Weighted Anderson clusters for the spin-½ Heisenberg chain of edge-sharing pentagons

Each cell n ∈ ℤ has spins aₙ, bₙ and cₙ of length ½ (ħ = 1), and

H = Σₙ [aₙ·bₙ₊₁ + 2 (bₙ·cₙ + cₙ·aₙ₊₁) + aₙ·bₙ].

Bound the ground-state energy per cell, e, by sharing each coupling among its copies in a finite cluster, equally and then optimally.

Gaps come from the printed, rounded bounds.

If the translates of K add up to H, then e is at least K's lowest level. All bounds are verified and rounded outwards. On the consecutive sites a₁, b₁, c₁, a₂, b₂ (written a₁…b₂), equal shares give

K = a₁·b₂ + 2 (b₁·c₁ + c₁·a₂) + (1/2) (a₁·b₁ + a₂·b₂).

The sectors of K begin at −(5 + √37)/4 ≈ −2.771 for total spin ½ (5 multiplets), −1.596 for 3/2 (4) and 1.5 for 5/2 (1). So e ≥ −2.771.

On a₁…c₂, equal shares give

K = a₁·b₂ + b₁·c₁ + b₂·c₂ + 2 c₁·a₂ + (1/2) (a₁·b₁ + a₂·b₂).

The sectors of K begin at −2.8602 for total spin 0 (5 multiplets), −2.577 for 1 (9), −0.989 for 2 (5) and 1.5 for 3 (1). The lowest is a root of 4λ⁴ + 18λ³ + 15λ² − 16λ − 15. So e ≥ −2.861.

The lowest multiplet has ⟨b₁·c₁⟩ = −0.16 and ⟨b₂·c₂⟩ = −0.63; ⟨a₁·b₁⟩ = −0.61 and ⟨a₂·b₂⟩ = 0.01. To first order, moving part of a positive coupling to a copy with a higher mean raises the level. Optimizing and rounding gives

K = a₁·b₂ + 1.4 b₁·c₁ + 0.6 b₂·c₂ + 2 c₁·a₂ + 0.3 a₁·b₁ + 0.7 a₂·b₂.

The sectors of K begin at −2.615 for total spin 0, −2.610 for 1, −1.230 for 2 and 1.5 for 3. So e ≥ −2.615. This cluster's −2.612 in the table below uses the shares before rounding.

Matrix-product states of bond dimension χ give e ≤ −2.178 (χ = 2), −2.262 (χ = 4), −2.303 (χ = 8), −2.315 (χ = 16), −2.320 (χ = 32) and −2.321 (χ = 48). For 12 of the 25 clusters tried, picked by their results, the table has the lower bound with equal shares, that level's total spin, and the bound with optimized shares. A gap is the distance to −2.321 as a fraction of |e| ≈ 2.321.

cluster | spins | states | equal shares | total spin | gap | optimized | gap | time
a₁…b₂ | 5 | 32 | −2.771 | ½ | 19% | −2.771 | 19% | 0.01 s
a₁…c₂ | 6 | 64 | −2.861 | 0 | 23% | −2.612 | 13% | 0.01 s
c₁…c₃ | 7 | 128 | −2.670 | ½ | 15% | −2.544 | 9.6% | 0.04 s
b₁…c₃ | 8 | 256 | −2.571 | 0 | 11% | −2.453 | 5.7% | 0.06 s
a₁…c₃ | 9 | 512 | −2.644 | ½ | 14% | −2.441 | 5.2% | 0.1 s
a₁…a₄ | 10 | 1024 | −2.583 | 0 | 11% | −2.437 | 5.0% | 0.1 s
b₁…b₄ | 10 | 1024 | −2.583 | 0 | 11% | −2.437 | 5.0% | 0.1 s
c₁…c₄ | 10 | 1024 | −2.551 | 0 | 9.9% | −2.417 | 4.1% | 0.07 s
a₁…b₄ | 11 | 2048 | −2.460 | ½ | 6.0% | −2.415 | 4.0% | 0.2 s
a₁…c₄ | 12 | 4096 | −2.581 | 0 | 11% | −2.415 | 4.0% | 0.5 s
a₁…a₅ | 13 | 8192 | −2.456 | ½ | 5.8% | −2.390 | 3.0% | 0.5 s
a₁…b₅ | 14 | 16384 | −2.459 | 0 | 5.9% | −2.371 | 2.2% | 1 s

So −2.371 ≤ e ≤ −2.321. The lower bound comes from the row a₁…b₅, by a separate certificate that is not printed. Optimized, b₁…c₃ already beats the −2.456 of 13 spins with equal shares. On a₁…b₄ optimizing gains 0.045. With the rest kept equal, reweighting aₙ·bₙ₊₁ and aₙ·bₙ alone recovers 22% of the unrounded gain; bₙ·cₙ and cₙ·aₙ₊₁ alone, 44% (separate gains need not add up).

On a₁…b₅, the rounded shares below, listed from left to right, prove e ≥ −2.374. This cluster's −2.371 in the table above uses the shares before rounding. At the optimum, some state of the lowest level gives all copies of a term one mean. The means are uncertified.

term | copies' means at equal shares | new shares | common mean at the optimum | trial state
aₙ·bₙ₊₁ | −0.39, −0.33, −0.33, −0.39 | 0.14, 0.36, 0.36, 0.14 | −0.340 | −0.286
bₙ·cₙ | −0.45, −0.50, −0.45, −0.51 | 0.25, 0.63, 0.72, 0.4 | −0.479 | −0.477
cₙ·aₙ₊₁ | −0.51, −0.45, −0.50, −0.45 | 0.4, 0.72, 0.63, 0.25 | −0.479 | −0.477
aₙ·bₙ | −0.40, 0.06, −0.20, 0.06, −0.40 | 0.04, 0.26, 0.4, 0.26, 0.04 | −0.113 | −0.126

Periodic rings have the uncertified energies per cell −2.2804 for 3 cells (above [−2.371, −2.321]), −2.4123 for 4 (below) and −2.2793 for 5 (above).

With coupling J on aₙ·bₙ₊₁ and aₙ·bₙ, the cluster a₁…c₂ has these rounded best shares. The upper bounds use χ ≤ 16.

J | equal-share bound | shares of bₙ·cₙ | aₙ·bₙ | e ≥ | e ≤
0.25 | −2.462 | 1.75, 0.25 | 0, 0.25 | −2.163 | −2.060
0.5 | −2.577 | 1.6, 0.4 | 0.2, 0.3 | −2.311 | −2.133
1.5 | −3.197 | 1.2, 0.8 | 0.4, 1.1 | −2.979 | −2.538
2 | −3.565 | 1.25, 0.75 | 0.5, 1.5 | −3.376 | −2.795